Weighted clusters for a compass-type model on the stacked honeycomb lattice, K = (1, 1)

Spins 1/2 with Pauli matrices σ = (X, Y, Z) sit on the infinite stacked honeycomb lattice (identical layers directly above each other). Its 3D cell has four sites (A1 to A4), and A4(−1,0,0) is A4 shifted by (−1,0,0) cells. Each cell's ten bonds form two symmetry classes:
class 1, K₁ = 1: x-bonds A1–A4, A1–A4(−1,0,0), A1–A4(0,−1,0), A2–A3, A2–A3(−1,0,0), A2–A3(0,−1,0) (in a layer, making sheets)
class 2, K₂ = 1: y-bonds A1–A2(0,0,1), A3–A4; z-bonds A1–A2, A3–A4(0,0,−1) (between layers, making chains)
H = Σ K σᵞᵢσᵞⱼ counts each bond once. Here γ is the bond's own axis. Bound the ground-state energy per site, e.

Bounds are rounded outwards (lower ones down, upper ones up). Gaps and percentages come from the printed numbers.

Let k₁, k₂ be the means of ⟨σᵞσᵞ⟩ over each class. Then e = 1.5 k₁ + k₂. A symmetry that permutes the bonds' axes permutes X, Y and Z with them, by a rotation that includes time reversal if the permutation is odd. A site's half of its bonds splits by axis into anticommuting sums, with norms (1.5, 0.5, 0.5) at A1. Their squares add, so e ≥ −√(1.5² + 0.5² + 0.5²) ≥ −1.6584.

Any state bounds e from above. These repeat a unit along the given cell vectors, perhaps with commuting or disjoint gates on top, so that interval arithmetic can evaluate them on the infinite lattice.
optimized unit | repeated by | e ≤
four unentangled spins | (1,0,0) (0,1,0) (0,0,1) | −1.5 + 10⁻⁶
four spins with 10 commuting gates exp(−iθSᶻSᶻ), one a bond, in local axes | (1,0,0) (0,1,0) (0,0,1) | −1.5821
one 16-site cluster | (2,0,0) (0,2,0) (0,0,1) | −1.5417
one 12-site cluster joined by three 4-site gates | (2,−1,0) (1,1,0) (0,0,1) | −1.5829

For Anderson's cluster bound, spread one cell's total couplings, 6 for k₁ and 4 for k₂, over the matching terms in a cluster, to make an operator W. Averaged over its symmetry copies, ⟨W⟩ = 4e in the ground state, so e ≥ λ/4 for its lowest eigenvalue λ. The weights can be tuned, and other terms added with weights that cancel over equivalent places, since neither changes that average. These are six of 42 clusters tried with tuned weights, each the best trade-off of bound and simplicity in its size range, except V, picked as a weaker contrast:
I, A1 with three of its five neighbours: A1, A4, A2, A2(0,0,1)
II, A1 with its five neighbours: A1, A2, A2(0,0,1), A4, A4(−1,0,0), A4(0,−1,0)
III, A1 with four of its five neighbours and four further sites: A1, A4(−1,0,0), A4(0,−1,0), A2, A2(0,0,1), A3(−1,0,0), A3(0,−1,0), A3(−1,0,1), A3(0,−1,1)
IV, A1 with its five neighbours and four further sites: A1, A4, A4(−1,0,0), A4(0,−1,0), A2, A2(0,0,1), A3(−1,0,0), A3(0,−1,0), A3(−1,0,1), A3(0,−1,1)
V, a class-2 bond with its eight neighbours: A1, A2(0,0,1), A2, A1(0,0,1), A4, A3(0,0,1), A4(−1,0,0), A4(0,−1,0), A3(−1,0,1), A3(0,−1,1)
VI, A1 with its five neighbours and six further sites: A1, A2, A2(0,0,1), A4, A4(−1,0,0), A4(0,−1,0), A3, A3(−1,0,0), A3(0,−1,0), A3(0,0,1), A3(−1,0,1), A3(0,−1,1)

The table has certified lower bounds on e, with the number of free weights in brackets. The gap is from a row's best bound to the best trial state's energy, relative to that energy's magnitude, 1.5829.
cluster | sites | bonds by class | equal weights | tuned weights | added pair terms | added four-site terms | gap | seconds
I | 4 | 1+2 | −1.6584 | none free | −1.6584 (1) | none free | 4.8% | <0.1
II | 6 | 3+2 | −1.6584 | none free | −1.6584 (1) | none free | 4.8% | 0.1
III | 9 | 6+6 | −1.6580 | −1.5987 (2) | −1.5985 (15) | not run | 0.99% | 0.2
IV | 10 | 7+6 | −1.6514 | −1.5895 (3) | −1.5888 (25) | not run | 0.37% | 0.8
V | 10 | 6+6 | −1.6396 | −1.6157 (2) | −1.6157 (13) | −1.6139 (68) | 2.0% | 0.9
VI | 12 | 9+8 | −1.6591 | −1.5877 (2) | −1.5877 (15) | not run | 0.30% | 2
On VI, tuned weights close 94% of the gap from −1.6591 and added pair terms none. The 9 sites of III beat the 10 of V by 0.0154.

Number the sites of IV from 1 to 10. Each row's terms share its weight evenly.
for | terms | equal weight | mean in a ground state of that W | tuned weight
k₁ | 1–2 | 6/7 | −0.961 | 0.3
k₁ | 1–3, 1–4 | 12/7 | −0.843 | 5.7
k₁ | 5–7, 5–8, 6–9, 6–10 | 24/7 | −0.920 | 0
k₂ | 1–5, 1–6 | 4/3 | −0.179 | 2.1
k₂ | 3–7, 3–9, 4–8, 4–10 | 8/3 | −0.354 | 1.9
Equal weights let k₁ be −0.961 on 1–2 but −0.843 on the equivalent 1–3. Tuning gives these two terms the weights 0.30 and 2.9, and both means become −0.933 in a mixture of the tuned W's lowest states. With these rounded weights, interval Cholesky factorization proves W ≥ −6.3580, so e ≥ −1.5895.

That optimum still tells apart operators that the lattice makes equivalent. Added terms equalize the set below, the best of up to four tried, using two of the 22 further free weights.
added terms | mean beforehand | weight
X₂X₃, X₂X₄ | 0.937 | 0.9
X₃X₄ | 0.929 | −0.9
X₇X₈, X₉X₁₀ | 0.915 | 0
The five earlier weights are now 1.2, 4.8, 0, 2.1, 1.9. With this rounding, W ≥ −6.3549, so e ≥ −1.5888, a gain of 0.0007.

The best lower bound is the table's entry for VI with tuned weights, whose certificate isn't printed. So −1.5877 ≤ e ≤ −1.5829, which is 0.0829 to 0.0877 below the unentangled state's −1.5. Diagonalizing 16 sites with periods (1,0,1) (1,0,−1) (1,−2,0) gives an uncertified −1.5839.
uncertified mean | optimum of cluster VI | best trial state | difference × coefficient in e
k₁ | −0.9355 | −0.9454 | −0.0149
k₂ | −0.1844 | −0.1649 | 0.0195
The last column adds up to 0.0046, which differs from cluster VI's gap of 0.0048 owing to rounding.

Retuning cluster IV, without added terms, at other values of K₂ gives these bounds, beside its uncertified means:
K₂ | e ≥ | k₁ | k₂
0.25 | −1.5053 | −1.00 | −0.04
0.5 | −1.5213 | −0.99 | −0.09
0.75 | −1.5490 | −0.96 | −0.14
1.25 | −1.6442 | −0.89 | −0.25
1.5 | −1.7140 | −0.83 | −0.31
2 | −1.8983 | −0.70 | −0.42
Used as a trial state at another K₂, the original ground state has energy e + (k₂)(K₂ − 1), which can't be below that row's bound. Since e ≤ −1.5829, K₂ = 1.25 gives k₂ ≥ (−1.6442 + 1.5829)/0.25 ≥ −0.246 and K₂ = 0.75 gives k₂ ≤ (−1.5490 + 1.5829)/(−0.25) ≤ −0.135.